Sharing the kinetic energy among the terms of the potential 4r^(3/2) + r⁴

In the continuum in three dimensions, H = −∇² + V(r) (ħ = 1, mass ½), with V(r) = 4r^(3/2) + r⁴. Bound the lowest level E for ℓ = 0, ℓ = 2 and ℓ = 4 by splitting H into two one-term problems. Errors, in brackets, are relative to the kinetic energy.

Bounds are rounded outwards (lower ones down, upper ones up), and the scaled levels ε are rounded down. Errors come from the printed numbers.

Give each term a share x of T = −∇². The lowest level of a sum is at least the sum of the lowest levels, which by scaling are 4^(4/7) x^(3/7) ε for 4r^(3/2) and x^(2/3) ε for r⁴. Each ε is the level for coefficients of unit size. It depends on λ, where the centrifugal term is (λ² − ¼)/r². Validated node counts bound ε from below. The best shares make ⟨T⟩ equal in the pieces' own ground states. Next, λ²/r² can have its own shares y, so that a piece's kinetic part is proportional to x(−d²/dr² − 1/(4r²)) + yλ²/r², and its own λ is λ√(y/x). The best y make the pieces agree on ⟨1/r²⟩ too. Moments are uncertified, as is a piece's slack, which is its energy in the true state minus its lowest level. Errors are measured from the middle of the true level's interval.

For ℓ = 0, λ = 0.5, and the true level has 6.89179 < E < 6.89180, ⟨T⟩ ≈ 3.45 and ⟨1/r²⟩ ≈ 4.52. With ε = 2.70809 and 3.79967, equal shares give 4.4431 + 2.3936, or E ≥ 6.836 (1.6%), and ⟨T⟩ ≈ 3.81 and 3.19. Shares 0.599 and 0.401 give 4.8007 + 2.0662, or E ≥ 6.866 (0.75%), with ⟨T⟩ ≈ 3.43 and 3.44, and ⟨1/r²⟩ ≈ 4.75 and 4.15. With both kinds of share:
term | x | y | own λ | ε | level | ⟨1/r²⟩ | share of slack
4r^(3/2) | 0.57 | 0.661 | 0.53844 | 2.76964 | 4.8065 | 4.52 | 49%
r⁴ | 0.43 | 0.339 | 0.44395 | 3.62918 | 2.0675 | 4.52 | 51%
This sums to E ≥ 6.874 (0.52%), so y removes 31% of the error. The radial function exp(−½(r/b)²) has ⟨H⟩ ≈ 1.5/b² + 5.11383b^(3/2) + 3.75b⁴. At b = 0.658 that is 3.46449 + 2.72951 + 0.70297, so E ≤ 6.8970 (0.15%). The radial function exp(−½(r/b)^2.1) has ⟨H⟩ ≈ 1.626797/b² + 4.82609b^(3/2) + 3.13535b⁴. At b = 0.687 that is 3.44683 + 2.74809 + 0.69841, so E ≤ 6.8934 (0.047%).

For ℓ = 2, λ = 2.5, and the true level has 16.26314 < E < 16.26315, ⟨T⟩ ≈ 8.74 and ⟨1/r²⟩ ≈ 0.976. With ε = 5.70515 and 10.8424, equal shares give 9.3603 + 6.8303, or E ≥ 16.190 (0.84%), and ⟨T⟩ ≈ 8.02 and 9.11. Shares 0.432 and 0.568 give 8.7918 + 7.4363, or E ≥ 16.228 (0.40%), with ⟨T⟩ ≈ 8.72 and 8.73, and ⟨1/r²⟩ ≈ 1.01 and 0.946. With both kinds of share:
term | x | y | own λ | ε | level | ⟨1/r²⟩
4r^(3/2) | 0.35 | 0.466 | 2.8847 | 6.24778 | 8.7975 | 0.976
r⁴ | 0.65 | 0.534 | 2.2660 | 9.93518 | 7.4551 | 0.977
This sums to E ≥ 16.252 (0.13%), so y removes 68% of the error. The radial function r² exp(−½(r/b)^2.2) has ⟨H⟩ ≈ 4.340316/b² + 8.51759b^(3/2) + 10.08197b⁴. At b = 0.705 that is 8.73259 + 5.04197 + 2.49059, so E ≤ 16.2652 (0.024%).

For ℓ = 4, λ = 4.5, and the true level has 26.42087 < E < 26.42088, ⟨T⟩ ≈ 14.8 and ⟨1/r²⟩ ≈ 0.586. With ε = 8.45069 and 19.3012, equal shares give 13.865 + 12.159, or E ≥ 26.02 (2.7%), and ⟨T⟩ ≈ 11.9 and 16.2. Shares 0.341 and 0.659 give 11.7673 + 14.6164, or E ≥ 26.383 (0.26%), with ⟨T⟩ ≈ 14.8 and 14.8, and ⟨1/r²⟩ ≈ 0.604 and 0.576. With both kinds of share:
term | x | y | own λ | ε | level | ⟨1/r²⟩
4r^(3/2) | 0.26 | 0.362 | 5.3098 | 9.51843 | 11.79978 | 0.586
r⁴ | 0.74 | 0.638 | 4.1784 | 17.8631 | 14.61430 | 0.586
This sums to E ≥ 26.4140 (0.046%), so y removes 82% of the error. The radial function r⁴ exp(−½(r/b)^2.3) has ⟨H⟩ ≈ 7.87265/b² + 10.8429b^(3/2) + 17.21232b⁴. At b = 0.729 that is 14.81378 + 6.74896 + 4.86127, so E ≤ 26.4241 (0.022%).